Cutting a C₂₄H₁₆ non-Kekulé diradical with five hexagons into fragments: lower bounds in the Hubbard model

The molecule is C₂₄H₁₆, with the SMILES [CH2]C1=CC=C(C2=C3C(=CC4=CC=CC5=CC=CC3=C54)[CH]C=C2)C=C1. Its 24 carbons, numbered in that order, have one π orbital each, and the 28 bonds are 1–2–…–19, 20–21–22, 23–24, 2–24, 5–23, 6–22, 7–18, 8–20, 10–19 and 14–19. The Hamiltonian is H = −t Σ hᵢⱼ + U Σ nᵢ↑nᵢ↓, where hᵢⱼ = Σσ (c†ᵢσ cⱼσ + h.c.) hops along a bond. Here t = 1 and U = 4, so energies are in units of t.

We bound E₀, the lowest energy of this finite lattice model with 24 π electrons, using interacting pieces of at most six atoms.

Bounds are rounded outwards (lower ones down, upper ones up), unless marked “about”. Gaps and percentages come from the printed numbers.

From above, the best determinant found, with Sᶻ = 1, gives −12.883 and a matrix-product state of bond dimension 300 gives E₀ ≤ −15.472, with a hopping energy of −26.4. For a lower bound, put xᵢ = nᵢ − 1 and qᵢ = xᵢ²/2. Since Σxᵢ = 0, the on-site terms equal 4Σqᵢ. If H is cut into pieces, E₀ is at least the sum of their lowest eigenvalues, each taken over all electron numbers N and spins S (Anderson's bound).

Start with the bonds. Each term is shared equally among those of the 28 pieces that contain it. Like pieces share a row.

piece | how many | N, S | energy ≥
−h₁₂ + 4q₁ + (4/3)q₂ | 1 | 2, 0 | −1.07037
−h₂₃ + (4/3)q₂ + 2q₃ | 12 | 2, 0 | −1.33334
−h₃₄ + 2(q₃ + q₄) | 8 | 2, 0 | −1.23607
−h₅₆ + (4/3)(q₅ + q₆) | 7 | 2, 0 | −1.44152

So E₀ ≥ −1.07037 − 12×1.33334 − 8×1.23607 − 7×1.44152 = −37.04965. The pieces' ground states disagree: ⟨q₂⟩ is 0.111 in {1, 2} but 0.154 in {2, 24} (the symmetry-averaged trial state has 0.127). Moving a little of a term to the piece where it contributes the higher energy raises the sum.

The next table tunes the shares, then adds a free-electron piece that spans the whole graph (its minimum is −Σ|one-electron levels|), and then lets overlapping pieces trade terms Sᵢ·Sⱼ, xᵢxⱼ and longer hops that cancel in the sum. A piece that lies inside a larger one is dropped. A linking piece is a bond that those rings miss, with its neighbours if that makes at most six.

pieces | how many | atoms in each | equal | tuned | free piece | trades | gap/hopping energy | seconds
bonds | 28 | 2 | −37.05 | −36.93 | −27.50 | −27.50 | 46% | 4.4
stars (an atom and its neighbours) | 23 | 3–4 | −21.92 | −19.03 | −19.03 | −18.78 | 13% | 9.2
connected triples | 41 | 3 | −24.42 | −22.27 | −21.58 | −21.54 | 23% | 17
hexagons with linking pieces | 7 | 4–6 | −19.95 | −18.97 | −18.82 | −18.67 | 12% | 21
connected sets of four | 69 | 4 | −24.15 | −18.54 | −18.54 | −17.93 | 9.3% | 100
bonds with all their neighbours | 27 | 4–6 | −21.37 | −17.98 | −17.98 | −17.30 | 6.9% | 100

For the bonds with all their neighbours, the three steps remove 57%, 0% and 12% of the equal shares' gap. The connected sets of four end above the hexagons with linking pieces, although the latter have up to six atoms. Without the free piece, the tuned bonds do worse than simply dropping U, which gives about −32.74.

Here is a whole certificate on the hexagons with linking pieces, with the shares from the column “free piece” rounded. A piece's slack is its mean in the trial state less its bound.

piece | copies | N, S | energy ≥ | slack
−h₁₂ − 0.6(h₂₃ + h₂,₂₄) + 4q₁ + 3.9q₂ | 1 | tie, 3 to 5 electrons | −1.388 | 0.119
−0.4(h₂₃ + h₂,₂₄) − (h₃₄ + h₂₃,₂₄) − 0.7(h₄₅ + h₅,₂₃) + 0.1q₂ + 4(q₃ + q₄ + q₂₃ + q₂₄) + 1.5q₅ | 1 | 6, 0 | −2.588 | 0.260
−0.3(h₄₅ + h₅,₂₃) − 0.9h₅₆ − 0.8h₆₇ − 0.5h₆,₂₂ + 2.5q₅ + 4.1q₆ + 1.3q₇ + 0.2q₂₂ | 1 | tie, 5 to 7 electrons | −1.757 | 0.386
−0.4h₆,₂₂ − 0.2h₇₈ − 0.9h₈,₂₀ − (h₂₀,₂₁ + h₂₁,₂₂) − 0.1q₆ + 0.1q₇ + 2q₈ + 4(q₂₀ + q₂₁) + 3.8q₂₂ | 1 | 6, 0 | −2.212 | 0.272
−0.6(h₇₈ + h₇,₁₈) − 0.8(h₈₉ + h₉,₁₀) − 0.4(h₁₀,₁₉ + h₁₈,₁₉) + 2.6q₇ + 2q₈ + 4q₉ + 1.9q₁₀ + 2.1q₁₈ + 1.5q₁₉ | 1 | 6, 0 | −2.254 | 0.828
−0.9(h₁₀,₁₁ + h₁₃,₁₄) − 0.4(h₁₀,₁₉ + h₁₄,₁₉) − (h₁₁,₁₂ + h₁₂,₁₃) + 2.1q₁₀ + 4(q₁₁ + q₁₂ + q₁₃) + 2q₁₄ + 1.5q₁₉ | 1 | 6, 0 | −2.929 | 0.549
−0.9h₁₄,₁₅ − 0.4h₁₄,₁₉ − (h₁₅,₁₆ + h₁₆,₁₇) − 0.8h₁₇,₁₈ − 0.3h₁₈,₁₉ + 2q₁₄ + 4(q₁₅ + q₁₆ + q₁₇) + 1.9q₁₈ + q₁₉ | 1 | 6, 0 | −2.789 | 0.409
−0.1(h₅₆ + h₆,₂₂ + h₈,₂₀ + h₁₀,₁₁ + h₁₃,₁₄ + h₁₄,₁₅) − 0.2(h₆₇ + h₇₈ + h₈₉ + h₉,₁₀ + h₁₀,₁₉ + h₁₄,₁₉ + h₁₇,₁₈) − 0.4h₇,₁₈ − 0.3h₁₈,₁₉ | 1 | free | −2.959 | 0.580

So E₀ ≥ −1.388 − 2.588 − 1.757 − 2.212 − 2.254 − 2.929 − 2.789 − 2.959 = −18.876. The slacks add up to 3.403, which is this certificate's gap up to rounding, and 24% of that lies in the piece on {7, 8, 9, 10, 18, 19}. The best entry in the table of all the cuts gives −17.30 ≤ E₀ ≤ −15.472.